Choosing N-representability conditions beyond P, Q and G: 8 electrons in 7 orbitals of the formamidinium ion with its N1–C and C–N3 bonds stretched to 2.55 Å

The formamidinium ion (CH₅N₂⁺, SMILES NC=[NH2+], with its heavy atoms numbered from the left), with its N1–C and C–N3 bonds stretched from 1.30 to 2.55 Å. We keep 8 electrons in 7 atom-centred combinations of RHF/6-31G orbitals, and freeze the other 16. They are 1 = sp(C), 2 = p(N1), 3 = py(C), 4 = p(N3), 5 = px(N1), 6 = px(N3), 7 = px(C).

H = Σ h_pq E_pq + ½ Σ (pq|rs)(E_pq E_rs − δ_qr E_ps), where E_pq = a_p†a_q + b_p†b_q, and a and b annihilate up and down electrons. Our bounds are for this finite model, defined by these rounded integrals, with h_pq = h_qp, (pq|rs) = (qp|rs) = (rs|pq) and all others zero. Repulsion integrals under 2 were replaced by their mean field. All energies are in millihartree.
h11 = −2964, h22 = −2714, h33 = −2584, h44 = −2714, h55 = −2550, h66 = −2550, h77 = −2581, h12 = −44, h14 = 44, h23 = 17, h24 = 11, h34 = 17, h56 = 1, h57 = −1, h67 = −1
(11|11) = 658, (11|22) = 252, (11|33) = 537, (11|44) = 252, (11|55) = 217, (11|66) = 217, (11|77) = 564, (22|22) = 717, (22|33) = 246, (22|44) = 132, (22|55) = 617, (22|66) = 123, (22|77) = 226, (33|33) = 552, (33|44) = 246, (33|55) = 213, (33|66) = 213, (33|77) = 520, (44|44) = 717, (44|55) = 123, (44|66) = 617, (44|77) = 226, (55|55) = 671, (55|66) = 116, (55|77) = 198, (66|66) = 671, (66|77) = 198, (77|77) = 608
(12|12) = 3, (13|13) = 92, (14|14) = 3, (17|17) = 98, (23|23) = 5, (25|25) = 38, (34|34) = 5, (37|37) = 29, (46|46) = 38
(11|12) = −8, (11|14) = 8, (11|23) = 14, (11|24) = −3, (11|34) = 14, (11|57) = −4, (11|67) = −4, (22|12) = −14, (22|13) = −42, (22|14) = 2, (22|23) = 17, (22|24) = −4, (22|34) = 2, (22|57) = −2, (33|23) = 16, (33|24) = −3, (33|34) = 16, (33|57) = −4, (33|67) = −4, (44|12) = −2, (44|13) = 42, (44|14) = 14, (44|23) = 2, (44|24) = −4, (44|34) = 17, (44|67) = −2, (55|12) = −13, (55|13) = −34, (55|23) = 14, (55|24) = −3, (55|57) = −3, (66|13) = 34, (66|14) = 13, (66|24) = −3, (66|34) = 14, (66|67) = −3, (77|12) = −2, (77|14) = 2, (77|23) = 16, (77|24) = −3, (77|34) = 16, (77|57) = −5, (77|67) = −5
(12|13) = 2, (12|23) = −2, (13|14) = 2, (13|23) = 7, (13|34) = −7, (14|34) = 2, (17|25) = 4, (17|27) = 2, (17|46) = −4, (17|47) = −2, (25|37) = −2, (37|46) = −2

How cheaply can we bound the energy E of the lowest singlet to within 20? The variational 2-RDM (two-electron reduced density matrix) lower bound, or bootstrap, is a semidefinite program. Its unknowns are the one- and two-body moments (expectation values), and it minimizes ⟨H⟩ under conditions that the true state meets. The moments that it finds, the minimizer, need not be those of any state. They can be taken real, and averaged over spin rotations and the changes of orbitals' signs that leave H unchanged. We start with the sum rules ⟨N⟩ = 8, ⟨E_pq N⟩ = 8⟨E_pq⟩ and ⟨S²⟩ = 0, and with ⟨O†O⟩ ≥ 0 for every O that removes two electrons (the P condition), adds two (Q) or moves one (G). At each step we try further conditions, going on to larger ones, up to a limit, if none gains much. We shortlist them by their results, and from that list keep the cheapest that meets the target, or else the cheapest that gains at least three quarters as much as the best.

For orbital 1, say, n1 = E11, q1 = n1 − 1, S1 is its spin, and s1 projects on single occupation. A configuration lists the number of electrons in each orbital. The upper bound comes from a truncated configuration-interaction (CI) trial state, here CISD (up to two electrons moved from 1102211), at −13578.38. Its main configurations, with their weights rounded down, are 1202111 33.1%, 2102111 18.9%, 2201111 13.7%, 1112111 10.7%, 1211111 8.5%, 2111111 7.8%. We build several such states with the help of full CI, which is affordable here, and pick one with a small error. Full CI also guides the search, by showing how much is left to gain. Numbers are computed in floating point unless they are called proved. Proved bounds are rounded outwards. Unproved energies and gains can be off by 1 in their last digit, as we round them so that they add up. Working uses the printed numbers, an expectation value given without working uses the unrounded moments, and a 0 may be a small number rounded.

Step 1. P, Q and G give −13666.66, which leaves a gap of 88.28. We show a few of the moments, rounded, in units of 10⁻³. We mostly pick ones that differ a lot from the trial state's, or that a test below depends on.
moment | meaning | trial state | minimizer
q6 | excess electrons in px(N3) | −1 | 239
s1 | sp(C) singly occupied | 543 | 300
s4 | p(N3) singly occupied | 328 | 606
S1·S6 | spin correlation of sp(C) and px(N3) | −292 | −95
S1·S7 | spin correlation of sp(C) and px(C) | 131 | 88
S5·S6 | spin correlation of px(N1) and px(N3) | 211 | −138
E31² | a pair from sp(C) to py(C) | −43 | −256
Against the trial state, the minimizer changes the terms of H that move no electrons by −58.3. Among the others, it saves most on moving a pair from sp(C) to py(C) (−19.6), then a pair from sp(C) to px(C) (−15.6), then an electron from px(N3) to px(C) (−8.3).

To find the numbered tests, we scan thousands of simple inequalities at the minimizer, and pick a few that it breaks, favouring short ones with a large estimated gain.

(1) The spin of px(C) can couple to sp(C) only while that holds one electron, and S1·S7 is −¾ in a singlet and ¼ in a triplet. So S1·S7 ≤ ¼ s1.
⟨¼ s1 − S1·S7⟩ = ¼(300) − 88 = −13, which is impossible. The trial state gives 4.5.

(2) X = q4 + q6, the electrons in p(N3) and px(N3) less 2, takes integer values, so X² ≥ X.
⟨X⟩ = ⟨q4 + q6⟩ = 349 + 239 = 588
⟨X²⟩ = ⟨2 − s4 − s6 + 2 q4q6⟩ = 2000 − 606 − 758 + 2(−78) = 480
⟨½X(X − 1)⟩ = ½(480) − ½(588) = −54, which is impossible. The trial state gives 0.3.

(3) An odd number of electrons in px(N1), px(N3) and px(C) leaves a net spin. With Y = q5 + q6 + q7 and T = S5 + S6 + S7, Y + 2Tz is odd, so its square is at least 1, and averaging over rotations gives 3Y² + 4T² ≥ 3.
⟨Y²⟩ = ⟨3 − s5 − s6 − s7 + 2 q5q6 + 2 q5q7 + 2 q6q7⟩ = 3000 − 758 − 758 − 740 + 2(79) + 2(−145) + 2(−145) = 322
⟨T²⟩ = ⟨¾ s5 + ¾ s6 + ¾ s7 + 2 S5·S6 + 2 S5·S7 + 2 S6·S7⟩ = ¾(758) + ¾(758) + ¾(740) + 2(−138) + 2(−280) + 2(−280) = 296
⟨3Y² + 4T² − 3⟩ = 3(322) + 4(296) − 3000 = −850, which is impossible. The trial state gives 48.

Erdahl's T1 condition is ⟨O†O + OO†⟩ ≥ 0 for any sum O of products of three annihilators. The three-body terms cancel. T2 is like T1, but for products of a creator followed by two annihilators. Braces limit O to some orbitals. Three sets in braces give the orbitals for each of O's three factors. Doublet or quartet limits O to that spin. We can ask that a few orbitals have a positive reduced density matrix, with only the electron numbers and spins that the other orbitals can complete. Its higher moments are new unknowns, shared with any other condition on those orbitals.
A condition's cost is its number of Lagrange multipliers: one for an equation or inequality, and r(r + 1)/2 for each spin block with r rows, which makes 3724 for P, Q and G. Its least eigenvalue is that of its matrix at the current minimizer, in the moments' units, with a row for each distinct product of operators. Its gain is the rise in the bound when we add it and solve again. A density matrix has a row for each allowed state. Higher moments are chosen to make the least eigenvalue as large as possible, even where kept conditions share them.
To search for good orbitals for a type of condition, we estimate the gains of many choices, solve with up to three of the most promising, and list the best. Other candidates may just take the orbitals of a numbered test. In all we solve with 17 conditions, and list 9.
condition | cost | least eigenvalue | gain
density matrix of {1,7} | 15 | −6.4 | 1.27
(2) for every choice of orbitals | 21 | – | 16.03
(3) for every choice of orbitals | 35 | – | 1.06
T2 on {1,2} | 39 | 53 | 0.00
(1) for every choice of orbitals | 42 | – | 0.50
T1 on {1,2,3,4} | 220 | −41 | 3.21
quartet T2 on {1,2,3,4} | 300 | −21 | 1.42
T2 on {1,2,3,4}†{7}{1,2,3,4} | 664 | −28 | 2.88
doublet T1 on {1,2,3,4,7} | 820 | −42 | 7.50
We keep (2) for every choice of orbitals, and the gap falls to 72.25.

Step 2.
moment | meaning | trial state | minimizer
s6 | px(N3) singly occupied | 998 | 625
q2q4 | excess electrons in p(N1) times excess electrons in p(N3) | 328 | 43
S2·S4 | spin correlation of p(N1) and p(N3) | 14 | −79
S5·S6 | spin correlation of px(N1) and px(N3) | 211 | −108
E41 | an electron from sp(C) to p(N3) | −290 | −404

(4) An odd number of electrons in p(N1), py(C) and p(N3) leaves a net spin. With Y = q2 + q3 + q4 and T = S2 + S3 + S4, Y + 2Tz is odd, so 3Y² + 4T² ≥ 3.
⟨Y²⟩ = ⟨3 − s2 − s3 − s4 + 2 q2q3 + 2 q2q4 + 2 q3q4⟩ = 3000 − 628 − 427 − 628 + 2(−242) + 2(43) + 2(−242) = 435
⟨T²⟩ = ⟨¾ s2 + ¾ s3 + ¾ s4 + 2 S2·S3 + 2 S2·S4 + 2 S3·S4⟩ = ¾(628) + ¾(427) + ¾(628) + 2(−191) + 2(−79) + 2(−191) ≈ 340
⟨3Y² + 4T² − 3⟩ = 3(435) + 4(340) − 3000 = −335, which is impossible. The trial state gives 76. Mixing in 335/411 ≈ 82% of the trial state would repair it, so alone it can close at most that much of the gap.

We solve with 18 conditions, and list 9.
condition | cost | least eigenvalue | gain
(4) alone | 1 | – | 0.37
T2 on {1,2} | 39 | 52 | 0.00
quartet T2 on {1,2,3,4} | 300 | −18 | 1.25
T1 on {1,2,4}{1,2,7}{3,4,7} | 583 | −33 | 6.36
doublet T1 on {1,2,3,4,7} | 820 | −38 | 5.27
T1 on {1,2,3,4,7} | 875 | −38 | 6.85
quartet T2 on {1,2,3,4,7} | 1275 | −23 | 2.79
density matrices of {1,2,3,4} and {1,2,3,7} | 1804 | −0.86 | 12.13
T2 on {1,2,3,4}†{1,2,3}{1,2,3,4} | 2130 | −31 | 1.90
We keep the density matrices of {1,2,3,4} and {1,2,3,7}, and the gap falls to 60.12.

Step 3.
moment | meaning | trial state | minimizer
q6 | excess electrons in px(N3) | −1 | 398
s6 | px(N3) singly occupied | 998 | 594
S5·S6 | spin correlation of px(N1) and px(N3) | 211 | −53
E21 | an electron from sp(C) to p(N1) | 346 | 414
E41 | an electron from sp(C) to p(N3) | −290 | −437

T2′ extends T2 by letting each of its two squares add its own single annihilators, on any of the same orbitals, to O. Three-positivity is ⟨O†O⟩ ≥ 0 for every O with terms of degree one and three, with the three-body moments as new unknowns.
We solve with 29 conditions, and list 12. From a long list like this one we also drop some at random, but never the best of all.
condition | cost | least eigenvalue | gain
density matrices of {1,2,5}, {1,2,6}, {1,3,5} and {5,6,7} | 420 | −1.3 | 3.20
T1 on {1,2,3,4,7} | 875 | −12 | 0.66
three-positivity on {5,6,7} | 1094 | −9.1 | 0.22
doublet T1 on {6,7}{1,2,3,6,7}{1,2,3,4,5,6} | 2080 | −31 | 2.37
T1 on {1,2,3,4,6,7} | 2695 | −26 | 2.52
quartet T2 on {1,3,4,5,6,7} | 4095 | −30 | 1.72
doublet T1 | 6328 | −37 | 5.45
all of T1 | 6958 | −37 | 5.55
T2′ on {1,5,6,7}†{1,3,5,6}{1,2,3,5,6,7} | 11466 | −35 | 0.83
three-positivity on {1,2,3,4,7} | 21330 | −16 | 6.65
all of T2 | 69874 | −45 | 14.64
all of T2′ | 74781 | −84 | 14.64
The last addition has cut the gain of T1 on {1,2,3,4,7} from 6.85 to 0.66. We keep all of T2, and the gap falls to 45.48.

We stop here, as the conditions have grown too costly.

These three additions cost 71699, and fall short of the target. Leaving out each addition in turn would lose 12.46, 0.60 and 14.64. For comparison, P, Q and G would leave 72.95 with all of T1 at a cost of 6958, or 59.46 with all of T2′ at a cost of 74781.

For the conditions that we kept, the Lagrange multipliers write H as a constant plus terms with nonnegative expectation values (a sum-of-squares certificate, too long to print). Rounding them and the trial state, checking in exact arithmetic and rounding the result outwards proves −13623.86 ≤ E ≤ −13578.38.
Evaluating the certificate in the trial state shows where the remaining gap is, rounded so as to add up: 1.42 in P, 4.18 in Q, 11.40 in G, 1.48 in (2) for every choice of orbitals, 2.97 in the density matrices of {1,2,3,4} and {1,2,3,7} and 24.03 in all of T2. Full CI gives −13591.11, so 12.73 of the gap is the trial state's own error.